Free energy of the Ising antiferromagnet on the cubic net of linked octahedra with two types of bond

The infinite cubic net of linked octahedra has sites A to F in each cell (x,y,z). With a bare letter meaning cell 0, the bonds of type 1 are the translates of A–B, A–C, A–D, A–E, B–C, B–D, B–F, C–E, C–F, D–E, D–F and E–F; those of type 2 are the translates of A–F(0,0,−1), B–E(0,−1,0) and C–D(−1,0,0). Each site has a spin + or −, and δᵢⱼ is 1 for equal spins and 0 otherwise. The Boltzmann weight has a factor (10/11)^δᵢⱼ for each bond of type 1 and (1/5)^δᵢⱼ for each bond of type 2. Up to a shift of the energy's zero, that is H = −ΣJσᵢσⱼ with βJ₁ = −0.048 and βJ₂ = −0.805. Z sums these weights on a box of N sites with free boundaries. Bound p = lim (ln Z)/N, which is −βf per site.

Bounds are rounded outwards (lower ones down, upper ones up). Gaps and percentages come from the printed numbers.

The best product state found is uniform. By Gibbs–Bogoliubov, p is at least any state's entropy plus its mean log weight, here ln 2 + ln(10/11) + (1/4) ln(1/5), so p ≥ 0.1954.

Order the sites by z, then y, then x, then letter, and write the weight as a product of one factor W per site, which depends on that site and on a few earlier ones, its shield. Summing over the last site turns its W into a number R(shield), and so on backwards, so each site multiplies Z by between min R and max R. Moving a positive factor from some sites in one W to their translates in another leaves p unchanged, and can make R more even. Each site is numbered 0, and its shield 1, 2, … is the first k of its list, but always includes those before the semicolon, with which it interacts.
A: F(0,0,−1); D(−1,0,0), E(0,−1,0), F(0,1,−1), F(1,0,−1), E(1,−1,0), F(1,1,−1), E(−1,0,0), F(−1,1,−1), F(0,2,−1)
B: A, E(0,−1,0); D(−1,0,0), E(1,−1,0), F(1,0,−1), F(0,1,−1), F(1,1,−1), F(0,−1,0), F(−1,0,0), E(2,−1,0)
C: B, A, D(−1,0,0); F(0,1,−1), E(1,−1,0), F(1,0,−1), F(1,1,−1), F(−1,0,0), F(0,−1,0), E(−1,0,0)
D: B, A; E(1,−1,0), F(1,0,−1), C, F(0,1,−1), F(1,1,−1), E(2,−1,0), F(2,0,−1), F(0,−1,0)
E: D, C, A; F(0,1,−1), B, F(1,1,−1), E(−1,0,0), F(−1,1,−1), F(0,2,−1), F(−1,0,0)
F: E, D, C, B; F(−1,0,0), F(0,−1,0), F(1,−1,0), F(−1,−1,0), E(1,−1,0), F(0,1,−1)
Shield states are listed up to reversing all spins.

With nothing moved, only the sites that interact with site 0 matter.
A: W = (1/5)^δ₀₁, and R = 1/5 + 1 = 6/5 always.
B: W = (10/11)^δ₀₁ · (1/5)^δ₀₂, so R(++) = 2/11 + 1 = 13/11, R(+−) = 10/11 + 1/5 = 61/55.
C: W = (10/11)^(δ₀₁ + δ₀₂) · (1/5)^δ₀₃, so R(+++) = 20/121 + 1 = 141/121, R(++−) = 100/121 + 1/5 = 621/605, R(+−+) = R(+−−) = 2/11 + 10/11 = 12/11.
D: W = (10/11)^(δ₀₁ + δ₀₂), so R(++) = 100/121 + 1 = 221/121, R(+−) = 2×10/11 = 20/11.
E: W = (10/11)^(δ₀₁ + δ₀₂ + δ₀₃), so R(+++) = 0.751 + 1 = 1.751, R(++−) = R(+−+) = R(+−−) = 0.8264 + 0.9091 ≈ 1.736.
F: W = (10/11)^(δ₀₁ + δ₀₂ + δ₀₃ + δ₀₄), so R(++++) = 0.683 + 1 = 1.683, R(++−−) = R(+−+−) = R(+−−+) = 2×0.8264 ≈ 1.653, and otherwise R = 1.660.
Hence, rounding outwards, 6/5 × 61/55 × 621/605 × 20/11 × 1.735 × 1.652 ≤ e^(6p) ≤ 6/5 × 13/11 × 141/121 × 221/121 × 1.752 × 1.684, and 0.327 ≤ p ≤ 0.365.

At k = 1, move factors from 1,2 of C to 0,1 of B; 1,2 of D to 0,1 of B; 2,3 of E to 0,2 of C and 3,4 of F to 0,1 of C.
A: W = (1/5)^δ₀₁, and R = 1/5 + 1 = 6/5 always.
B: W = (10/11)^δ₀₁ · (1/5)^δ₀₂ · (17/16)^δ₀₁ · (135/134)^δ₀₁, so R(++) = 0.195 + 1 = 1.195, R(+−) = 0.973 + 0.200 = 1.173.
C: W = (10/11)^(δ₀₁ + δ₀₂) · (1/5)^δ₀₃ · (16/17)^δ₁₂ · (80/79)^δ₀₂ · (58/57)^δ₀₁, so R(+++) = 0.160 + 0.941 = 1.101, R(++−) = 0.8015 + 0.1882 = 0.9897, R(+−+) = 0.185 + 0.921 = 1.106, R(+−−) = 0.925 + 0.184 = 1.109.
D: W = (10/11)^(δ₀₁ + δ₀₂) · (134/135)^δ₁₂, so R(++) = 0.820 + 0.993 = 1.813, R(+−) = 2×0.909 = 1.818.
E: W = (10/11)^(δ₀₁ + δ₀₂ + δ₀₃) · (79/80)^δ₂₃, so R(+++) = 0.7419 + 0.9875 ≈ 1.729, R(++−) = R(+−+) = 0.8264 + 0.9091 ≈ 1.736, R(+−−) = 0.898 + 0.816 = 1.714.
F: W = (10/11)^(δ₀₁ + δ₀₂ + δ₀₃ + δ₀₄) · (57/58)^δ₃₄, so R(++++) = 0.671 + 0.983 = 1.654, R(+++−) = R(++−+) = 0.751 + 0.909 = 1.660, R(++−−) = 2×0.812 = 1.624, R(+−++) = R(+−−−) = 0.7384 + 0.8934 ≈ 1.632, R(+−+−) = R(+−−+) = 2×0.8264 ≈ 1.653.
Hence, rounding outwards, 6/5 × 1.173 × 0.9897 × 1.812 × 1.713 × 1.624 ≤ e^(6p) ≤ 6/5 × 1.195 × 1.110 × 1.819 × 1.736 × 1.661, and 0.324 ≤ p ≤ 0.354.

At k = 3, move factors from 1,2 of B to 0,3 of A; 2,3 of B to 3,0 of D; 2,3 of C to 0,2 of A; 1,3 of C to 0,3 of B; 1,2 of D to 0,1 of B and 1,3 of F to 0,2 of E.
A: W = (1/5)^δ₀₁ · (17/16)^δ₀₃ · (16/15)^δ₀₂, so R(+++) = 0.227 + 1 = 1.227, R(++−) = 0.213 + 1.063 = 1.276, R(+−+) = 0.2125 + 1.0667 ≈ 1.279, R(+−−) = 0.200 + 1.133 = 1.333.
B: W = (10/11)^δ₀₁ · (1/5)^δ₀₂ · (16/17)^(−δ₀₃ + δ₁₂) · (25/24)^δ₂₃ · (142/141)^δ₀₁, so R(+++) = 0.191 + 0.980 = 1.171, R(++−) = 0.172 + 1 = 1.172, R(+−+) = 0.973 + 0.200 = 1.173, R(+−−) = 0.954 + 0.221 = 1.175.
C: W = (10/11)^(δ₀₁ + δ₀₂) · (1/5)^δ₀₃ · (15/16)^δ₂₃ · (16/17)^δ₁₃, so R(+++) = 0.146 + 0.882 = 1.028, R(++−) = 0.826 + 0.200 = 1.026, R(+−+) = 0.171 + 0.856 = 1.027, R(+−−) = 0.8523 + 0.1705 ≈ 1.023.
D: W = (10/11)^(δ₀₁ + δ₀₂) · (24/25)^δ₀₃ · (141/142)^δ₁₂, so R(+++) = 0.788 + 0.993 = 1.781, R(++−) = 0.821 + 0.953 = 1.774, R(+−+) = R(+−−) = 0.873 + 0.909 = 1.782.
E: W = (10/11)^(δ₀₁ + δ₀₂ + δ₀₃) · (104/103)^δ₀₂, so R(+++) = 0.759 + 1 = 1.759, R(++−) = R(+−−) = 0.8345 + 0.9091 ≈ 1.744, R(+−+) = 0.826 + 0.918 = 1.744.
F: W = (10/11)^(δ₀₁ + δ₀₂ + δ₀₃ + δ₀₄) · (103/104)^δ₁₃, so R(++++) = 0.6764 + 0.9904 ≈ 1.667, R(+++−) = R(+−++) = 0.744 + 0.900 = 1.644, R(++−+) = R(+−−−) = 0.751 + 0.909 = 1.660, R(++−−) = R(+−−+) = 2×0.8264 ≈ 1.653, R(+−+−) = 2×0.8185 = 1.637.
Hence, rounding outwards, 1.226 × 1.171 × 1.022 × 1.773 × 1.743 × 1.636 ≤ e^(6p) ≤ 1.334 × 1.176 × 1.029 × 1.782 × 1.759 × 1.667, and 0.333 ≤ p ≤ 0.356.

Next, arbitrary moved factors are optimized for each side separately, the lower one by a local search. The upper bound is then the Markov entropy decomposition, which replaces the entropy per site by that of a site given its shield. Gaps are relative to Δ = p − 0.1955, the gain over uniformly random states, which is 0.149 at the midpoint of the best bounds.
k | shield states | p ≥ | p ≤ | gap/Δ | time
1 | 21 | 0.330 | 0.352 | 15% | 0.1 s
2 | 22 | 0.330 | 0.352 | 15% | 0.1 s
3 | 28 | 0.3398 | 0.3489 | 6.1% | 0.1 s
4 | 48 | 0.3431 | 0.3461 | 2.0% | 0.1 s
6 | 192 | 0.34435 | 0.34477 | 0.28% | 0.2 s
8 | 768 | 0.344513 | 0.344612 | 0.066% | 0.6 s
10 | 3,072 | 0.344540 | 0.344586 | 0.031% | 4 s

The Bethe approximation, 0.34469, lies 0.070% of Δ above the best upper bound. At k = 6, the upper bound is 0.365 with nothing moved, no better with one-site factors and 0.34477 with pairs, as with all factors.

The local distribution that attains the k = 10 upper bound has, uncertified, ⟨δᵢⱼ⟩ = 0.478 on type 1 and ⟨δᵢⱼ⟩ = 0.167 on type 2, against 0.500 and 0.500 in the product state. With the weight (1/5)^(δᵢⱼ) changed to w^(δᵢⱼ), w = 10/51 gives p ≤ 0.342950 and w = 51/250 gives p ≤ 0.346249. As p is convex in ln w, with slope (1/2)⟨δᵢⱼ⟩ on type 2, chords to p ≥ 0.344540 prove 0.160 ≤ ⟨δᵢⱼ⟩ ≤ 0.173, averaged over bonds of type 2.